Classical Heisenberg spins on the square lattice, with J₁ and J₂

The infinite square lattice consists of the integer points (x, y), with metric R² = x² + y². Each site has a classical unit vector S in three dimensions, and H = Σ J Sᵢ·Sⱼ, counting each pair once, with couplings labelled by symmetry class.

class | R² | example | pairs per site
1 | 1 | (0,0) to (1,0) | 2
2 | 2 | (0,0) to (1,1) | 2

Bound the ground-state energy per site, E₀, for (J₁, J₂) = (8, 5), (−2, 1), (−6, 1) and (3, 1).

The Luttinger–Tisza method relaxes |S| = 1 on every site to ⟨|S|²⟩ = 1 on average. The energy is then a quadratic form in Fourier modes, so E₀ ≥ min λ(k), where λ is Λ = ½ Σ J e^(ik·r), summed over the separations r. Here k·r = ux + vy.
Λ = J₁(cos u + cos v) + 2J₂ cos u cos v

Symmetric points of the zone give:
k₁ = (0°, 0°): 2J₁ + 2J₂
k₂ = (180°, 0°): −2J₂
k₃ = (180°, 180°): 2J₂ − 2J₁

For (8, 5), in terms of each class's mean C = ⟨Sᵢ·Sⱼ⟩, the energy per site is E = 16C₁ + 10C₂ ≥ −26. A squared sum of the spins a, b, c, … of a cluster is never negative, and averaging it over the cluster's symmetry images constrains these means. Brackets give the classes of its pairs.
On the square a (0,0), b (1,0), c (0,1), d (1,1) [ab, ac, bd, cd in class 1; ad, bc in 2], ⟨|a + b + c + d|²⟩ = 4 + 8C₁ + 4C₂, so L₁ = 1 + 2C₁ + C₂ ≥ 0. So E + 10 = 8L₁ + 2(1 + C₂) ≥ 0.
In floating point, λ = 26, −10, −6 at the symmetric points. The least found is −10, at k₂.
Collinear spins at azimuth k·r on the site at r, with k = (180°, 0°), all at polar angle 90° (as whenever none is given), have C = (0, −1) and E = −10. So E₀ = −10. Relative to the size of the upper bound, the gaps were 160% (bonds) and 0 (squares). The lower bound used only ⟨|S|²⟩ = 1, so it holds for every mode. The uniform mode has eigenvalue 26, so at magnetization M, E ≥ −10 + 36M², and a field h ≥ 72, which adds −hM, saturates the spins.

For (−2, 1), E = −4C₁ + 2C₂ ≥ −6.
On the sites of L₁, ⟨|a − b − c + d|²⟩ = 4 − 8C₁ + 4C₂, so L₂ = 1 − 2C₁ + C₂ ≥ 0. So E + 2 = 2L₂ ≥ 0.
Here λ = −2, −2, 6 at the symmetric points. The least found is −2, at k₁ and k₂.
Collinear spins with k = (180°, 0°) have C = (0, −1) and E = −2. So E₀ = −2. The gaps were 200% (bonds) and 0 (squares).

For (−6, 1), E = −12C₁ + 2C₂ ≥ −14. Better, E + 10 = 2L₂ + 8(1 − C₁) ≥ 0.
Here λ = −10, −2, 14 at the symmetric points. The least found is −10, at k₁.
Collinear spins with k = (0°, 0°) have C = (1, 1) and E = −10. So E₀ = −10. The gaps were 40% (bonds) and 0 (squares).

For (3, 1), E = 6C₁ + 2C₂ ≥ −8. Better, E + 4 = 2L₁ + 2(1 + C₁) ≥ 0.
Here λ = 8, −2, −4 at the symmetric points. The least found is −4, at k₃.
Collinear spins with k = (180°, 180°) have C = (−1, 1) and E = −4. So E₀ = −4. The gaps were 100% (bonds) and 0 (squares).